The monomer–dimer gas on a three-dimensional net with coordination 6

The infinite net has sites A, B and C in each cell (r₁,r₂,r₃). The bonds are A–B(−1,0,0), A–B(−1,−1,0), A–B(−1,0,−1), A–C, A–C(0,−1,0), A–C(0,0,−1), B–C, B–C(0,−1,0), B–C(0,0,−1) and their translates, where a bare letter means cell 0. Dimers cover bonds, no two sharing a site, with activity z = 2. Bound the pressure p = lim (ln Z)/N per site.

Bounds are rounded outwards (lower ones down, upper ones up), and the gaps between them come from the printed numbers.

By Heilmann–Lieb the matching polynomial's roots are real, with squares x ≤ 4(6 − 1) = 20. So p is the mean of g(x) = ½ ln(1 + 2x), whose derivatives alternate in sign. By Godsil, ⟨xᵏ⟩ counts closed walks of length 2k on the tree of self-avoiding paths.

From A or C, the paths of 1, 2, … steps number 6, 30, 150, 726, 3534, and the closed walks of 2, 4, … steps 6, 6² + 6×5 = 66, 6³ + 2×6×30 + 6×5² + 150 = 876, then 12762 and 196596.
From B, the paths of 1, 2, … steps number 6, 30, 150, 726, 3534, and the closed walks of 2, 4, … steps 6, 6² + 6×5 = 66, 6³ + 2×6×30 + 6×5² + 150 = 876, then 12762 and 196596.
With nine rings of 4 bonds per cell, the mean first departs from that on the tree of all non-reversing paths at k = 4: 12786 − 8×9/3 = 12762.

For k = 0, 1, …, the moments mₖ = ⟨xᵏ⟩ begin 1, 6, 66, 876, 12762, 196596, 3143324, 51611160. The means of (20 − x)xᵏ begin 14, 54, 444, 4758, 58644, 788596.

A Gauss, Radau or Lobatto rule replaces the spectrum by a few weighted nodes with the same moments up to order K, fixing none, one or both ends of x's range as nodes. The others are the roots of a polynomial that is orthogonal under the weight which vanishes at those ends. The rule integrates a Hermite interpolant of g, whose remainder has one sign, so rules with a node at 0 give lower bounds and the others upper bounds.
K = 1: Lobatto gives (7/10) g(0) + (3/10) g(20), so p ≥ 0.557.
   Gauss gives g(6), so p ≤ 1.283.
K = 2: Radau gives (5/11) g(0) + (6/11) g(11), so p ≥ 0.855.
   Radau gives (98/113) g(27/7) + (15/113) g(20) ≈ 0.9388 + 0.2465, so p ≤ 1.186.
K = 3: Lobatto gives (55/148) g(0) + 0.5576 g(74/9) + (15/212) g(20) ≈ 0 + 0.797 + 0.131, so p ≥ 0.928.
   Gauss, from the roots of x² − 16x + 30, gives 0.6715 g(8 − √34) + 0.3285 g(8 + √34) ≈ 0.5623 + 0.5512, so p ≤ 1.114.
K = 4: Radau, from the roots of 25x² − 521x + 2081, gives (605/2081) g(0) + 0.49277 g(5.3865) + 0.21650 g(15.454) ≈ 0 + 0.6075 + 0.3749, so p ≥ 0.982.
   Radau, from the roots of 25x² − 323x + 453, gives 0.5842 g(1.601) + 0.37443 g(11.32) + (5/121) g(20) ≈ 0.4193 + 0.5921 + 0.0767, so p ≤ 1.089.
K = 5: Lobatto, from the roots of 1661x² − 29284x + 94427, gives 0.25317 g(0) + 0.45588 g(4.248) + 0.26529 g(13.38) + 0.025659 g(20) ≈ 0 + 0.5131 + 0.4409 + 0.0476, so p ≥ 1.001.
   Gauss, from the roots of 605x³ − 15570x² + 97749x − 88854, gives 0.484577 g(1.09035) + 0.36392 g(8.1814) + 0.15150 g(16.464) ≈ 0.2804 + 0.5194 + 0.2670, so p ≤ 1.067.
K = 6: Radau, from the roots of 44427x³ − 1357153x² + 11633606x − 24321557, gives 0.21273 g(0) + 0.39942 g(3.095) + 0.27641 g(10.33) + 0.11144 g(17.12) ≈ 0 + 0.394 + 0.425 + 0.198, so p ≥ 1.017.
   Radau, from the roots of 717189x³ − 16105441x² + 85489922x − 62716089, gives 0.43416 g(0.8710) + 0.35407 g(6.783) + 0.19530 g(14.80) + 0.016470 g(20) ≈ 0.219 + 0.474 + 0.334 + 0.031, so p ≤ 1.058.

Gaps are relative to the last row's midpoint, p ≈ 1.04, and K = 9 is skipped.
K | p ≥ | p ≤ | gap/p
6 | 1.017 | 1.058 | 3.9%
7 | 1.023 | 1.050 | 2.6%
8 | 1.029 | 1.047 | 1.7%
10 | 1.0343 | 1.0417 | 0.71%
11 | 1.0353 | 1.0403 | 0.48%
These rules and 11 exact moments took 3 s. The Mayer series begins 6 − 66 + 1168 − 25524 ≈ −24416, with growing terms. Over a range of z, K = 8 gives:
z | p ≥ | p ≤
1/2 | 0.56543 | 0.56634
1 | 0.7835 | 0.7885
2 | 1.029 | 1.047
4 | 1.294 | 1.335
8 | 1.570 | 1.646
20 | 1.943 | 2.080

The covered share of the sites is ρ = ⟨zx/(1 + zx)⟩. Its derivatives in x alternate too, and the rules without the top node are Padé approximants. These are the first few.
ρ ≤ 6z/(1 + 6z) ≤ 0.9231
ρ ≥ 6z/(1 + 11z) ≥ 0.5217
ρ ≤ (6z + 30z²)/(1 + 16z + 30z²) ≤ 0.8628
ρ ≥ (150z + 1476z²)/(25 + 521z + 2081z²) ≥ 0.6606
ρ ≤ (3630z + 53490z² + 88854z³)/(605 + 15570z + 97749z² + 88854z³) ≤ 0.8223
K = 11 gives 0.756 ≤ ρ ≤ 0.776. The Bethe approximation, which ignores rings, gives p ≈ 1.0363, and that is not excluded by the bounds. As z → ∞, the upper rule for ½⟨ln x⟩ puts the entropy of close-packed dimers at most 0.5348 per site, where the Brègman–Kahn–Lovász bound ln(6!)/12 is 0.5483.